Bounds from concavity in the extended Hubbard model on a chain with four-rings and three sites per cell at n = 5/6

Spin-½ electrons move on an infinite one-dimensional lattice with sites A, B and C in each cell. Each cell's bonds, with the far end's cell offset in brackets, are of three types:
  α: A–B, A–B(1)
  β: A–C
  γ: A–C(1), C–A(1)
Coordination numbers are 5 for A, 2 for B, and 3 for C.

  H = Σ_bonds [−t T_ij + V n_i n_j] + Σ_sites U d_i,

with T_ij = Σ_σ (c†_iσ c_jσ + h.c.), n_i = n_i↑ + n_i↓ and d_i = n_i↑ n_i↓. Here t = 1, V = 1 and U = 10. There are n = 5/6 electrons per site, or 5/2 per cell, and e is the ground-state energy per site. What do energy bounds at other values of U prove about w = ⟨∂H/∂U⟩ per site, in any ground state at U = 10?

Bounds on e and w are rounded outwards (lower ones down, upper ones up). Gaps come from the printed numbers.

Here w = (1/3)⟨d_i on A⟩ + (1/3)⟨d_i on B⟩ + (1/3)⟨d_i on C⟩, averaged over equivalent terms. The ground state at U = 10 is a trial state at any other U, so e(U) ≤ e(10) + (U − 10)w. A lower bound at a larger U therefore limits w from below, and one at a smaller U from above.

Lower bounds come from Anderson's argument. In a symmetry-averaged state equivalent terms have equal means, so one cell of H − μ Σ n_i has the same mean as any cluster operator h with the same total coefficient for each type of term. That mean is at least the lowest level of h over all particle numbers. The coefficients are optimized on the sites A0 C0 A1 B1, and then on A0 C0 A1 B1 C1 A2 B2 C2, there with T_ij and S_i·S_j allowed on further pairs (S_i the spin at i), in 8 s a point. Sites are named by position, so B1 is site B of cell 1. Upper bounds are from matrix-product states of bond dimension up to 56. The gap between the two is given relative to the energy that the upper bound gains over uncorrelated sites, filled at random so as to minimize just the on-site terms.

At U = 10, with sites numbered from 1 as listed, the coefficients on four sites, at μ = 5.58, round to
  h = −0.81 T_14 − 1.19 T_34 − T_12 − 2 T_23 + 1.37 d_1 + 8.63 d_3 + 10 d_4 + 10 d_2 − 0.15 n_1 n_4 + 2.15 n_3 n_4 + n_1 n_2 + 2 n_2 n_3 − 1.4 n_1 − 4.18 n_3 − 5.58 n_4 − 5.58 n_2.
With 0, 1, 2, … electrons the lowest levels are about 0.00, −7.49, −13.01, −14.421, −14.420, −13.17, −7.34, 2.40, 16.52. The proved minimum gives e ≥ [−14.4211 + 5.58 × 2.5]/3 ≥ −0.158.

At U = 20, the coefficients on four sites, at μ = 6.28, round to
  h = −0.85 T_14 − 1.15 T_34 − T_12 − 2 T_23 + 4.37 d_1 + 15.63 d_3 + 20 d_4 + 20 d_2 − 1.2 n_1 n_4 + 3.2 n_3 n_4 + n_1 n_2 + 2 n_2 n_3 − 0.38 n_1 − 5.9 n_3 − 6.28 n_4 − 6.28 n_2.
The levels are about 0.00, −8.52, −14.30, −15.299, −15.297, −11.26, 2.38, 20.18, 42.32. The proved minimum gives e ≥ [−15.2993 + 6.28 × 2.5]/3 ≥ 0.133.

The table's other lower bounds, including all those on 8 sites, come from separate certificates that are not shown. Unless stated otherwise, what follows uses the better lower bound in each row.
U | lower bound, 4 sites | lower bound, 8 sites | upper bound | uncorrelated sites | gap
0 | −1.248 | −0.744 | – | – | –
2.5 | −0.816 | −0.266 | – | – | –
5 | −0.528 | −0.033 | 0.051 | 1.157 | 7.6%
7.5 | −0.319 | 0.124 | – | – | –
10 | −0.158 | 0.224 | 0.304 | 1.157 | 9.4%
15 | 0.033 | 0.330 | – | – | –
20 | 0.133 | 0.381 | 0.448 | 1.157 | 9.4%
30 | 0.235 | 0.427 | – | – | –
40 | 0.286 | 0.448 | – | – | –

The chords from U = 10 are:
  to 0: w ≤ (0.304 + 0.744)/10 ≤ 0.105
  to 2.5: w ≤ (0.304 + 0.266)/7.5 ≤ 0.076
  to 5: w ≤ (0.304 + 0.033)/5 ≤ 0.068
  to 7.5: w ≤ (0.304 − 0.124)/2.5 ≤ 0.072
  to 15: w ≥ (0.330 − 0.304)/5 ≥ 0.005
  to 20: w ≥ (0.381 − 0.304)/10 ≥ 0.007
  to 30: w ≥ (0.427 − 0.304)/20 ≥ 0.006
  to 40: w ≥ (0.448 − 0.304)/30 ≥ 0.004
So 0.007 ≤ w ≤ 0.068, from U = 20 and 5. The trial state has 0.029 (uncertified). With four sites the range is −0.001 to 0.150. The short chord to 15 is not the best, and over so small a step the gap 0.08 amounts to 0.016 in w.

At U = 5 the best chords go to 10 and 2.5: w ≥ (0.224 − 0.051)/5 ≥ 0.034 and w ≤ (0.051 + 0.266)/2.5 ≤ 0.127, against 0.079 in the trial state.
At U = 20 the best chords go to 40 and 10: w ≥ (0.448 − 0.448)/20 ≥ 0.000 and w ≤ (0.448 − 0.224)/10 ≤ 0.023, against 0.006 in the trial state.
Thus w falls by at least 0.011 from U = 5 to 20. Concavity also fills in the table: e(12.5) is at least the average of 0.224 and 0.330, so at least 0.277, and at most 0.304 + 2.5 × (0.068) ≤ 0.474.